Glauber dynamics of a lattice gas on the star lattice 3.12.12

Every site of the star lattice 3.12.12 (each site has 2 triangle bonds and 1 linking bond) has a particle (●) or none (○). A configuration's weight has a factor 0 per triangle bond with both ends occupied, 3/2 per linking bond with both ends occupied and 2/3 per particle. At rate 1 each site is redrawn given the rest. Bound the generator's least nonzero decay rate Δ, for all large periodic systems whose sides are multiples of 6 cells.

All bounds and ranges are rounded outwards (lower limits down, upper ones up). The percentage width comes from the printed bounds.

Dobrushin's bound. A one-site difference between two coupled copies heals at rate 1. It spreads to a neighbour no faster than its influence, the total variation by which it changes that neighbour's law. So Δ ≥ 1 − Σ influence. Throughout, outside neighbours are treated as independent, even if shared or adjacent, which only adds cases. A site's law, as one neighbour (the partner) changes, with one row for each value of its odds:
other neighbours | odds ●:○ without the partner | P(●) if the partner is ●, ○ | influence
triangle bond:
triangle ●, linking ● | 0:1 | 0, 0 | 0
triangle ○, linking ● | 1:1 | 0, 1/2 | 1/2
triangle ○, linking ○ | 2:3 | 0, 2/5 | 2/5
linking bond:
triangle ●● | 0:1 | 0, 0 | 0
triangle ○○ | 2:3 | 1/2, 2/5 | 1/10
Here 1 − (2·1/2 + 1·0.1) is −1/10, so it fails.

Pairs. Minus the generator is a sum H of projectors hₓ = 1 − (conditional average over site x), which commute unless adjacent, so H² ≥ H + Σ{h,h′} over bonds. Also {h,h′} ≥ −c(h + h′), with c the two sites' maximal correlation given the rest. The largest distinct values:
bond | their odds without each other | joint weights | c²
triangle | 1:1, 1:1 | [[0,1], [1,1]] | 1²/(1·2·1·2) = 1/4
linking | 2:3, 2:3 | [[2,2], [2,3]] | 2²/(4·5·4·5) = 1/100
So the largest c on each bond equals the largest influence, and this gains nothing on Dobrushin.

Clusters. A semidefinite program shares the products in H² among the bonds and the connected sets of k sites, so that each set's Σb{h,h′} + Σah is ≥ 0 for every boundary. Then Δ ≥ 1 − Σa, summed over the sets that contain a site.
k | shapes | boundary cases | Δ ≥ (each a constant) | Δ ≥ (each a depends on the neighbours) | unknowns in the latter | seconds
2 | 2 | 7 | fails (≈ −0.10) | none | 4 | 0.01
3 | 2 | 22 | 0.404 | 0.458 | 16 | 0.03
4 | 3 | 42 | 0.446 | 0.508 | 30 | 0.08
5 | 3 | 78 | 0.464 | 0.509 | 51 | 0.2
Without the positive products of non-neighbours, k = 5 gives 0.484.

Upper bound. Δ ≤ ⟨H²⟩/⟨H⟩ for any test function. Take Σεₓuₓ, with u = 1, 0 on ●, ○ and ε having phases in multiples of π/3 whose differences have mean cosine −1/2 on triangle bonds and 1 on linking bonds (averaging over the pattern's symmetric images gives every such bond that mean). With dₓ = hₓuₓ, the ratio is 1 + 2Σ_bonds Re(ε*ε′)⟨dd′⟩/Σ_sites |ε|²⟨d²⟩. Each average lies between its extremes over all boundary conditions of a surrounding patch:
patch | ⟨d²⟩ | ⟨dd′⟩ triangle | ⟨dd′⟩ linking | Δ ≤
6 sites (0.01 s) | 0.122 to 0.141 | 0.051 to 0.0593 | −0.00796 to −0.00536 | 0.601
10 sites (0.02 s) | 0.127 to 0.135 | 0.0537 to 0.0567 | −0.00796 to −0.00673 | 0.553
14 sites (0.04 s) | 0.13 to 0.133 | 0.0548 to 0.0556 | −0.00766 to −0.00698 | 0.536
20 sites (0.7 s) | 0.1307 to 0.1315 | 0.055 to 0.0554 | −0.00735 to −0.00723 | 0.527
Per cell, the last is 1 + (−6·0.055 − 6·0.00723)/(6·0.1315). So 0.509 ≤ Δ ≤ 0.527, a width of 3.4% of the upper bound.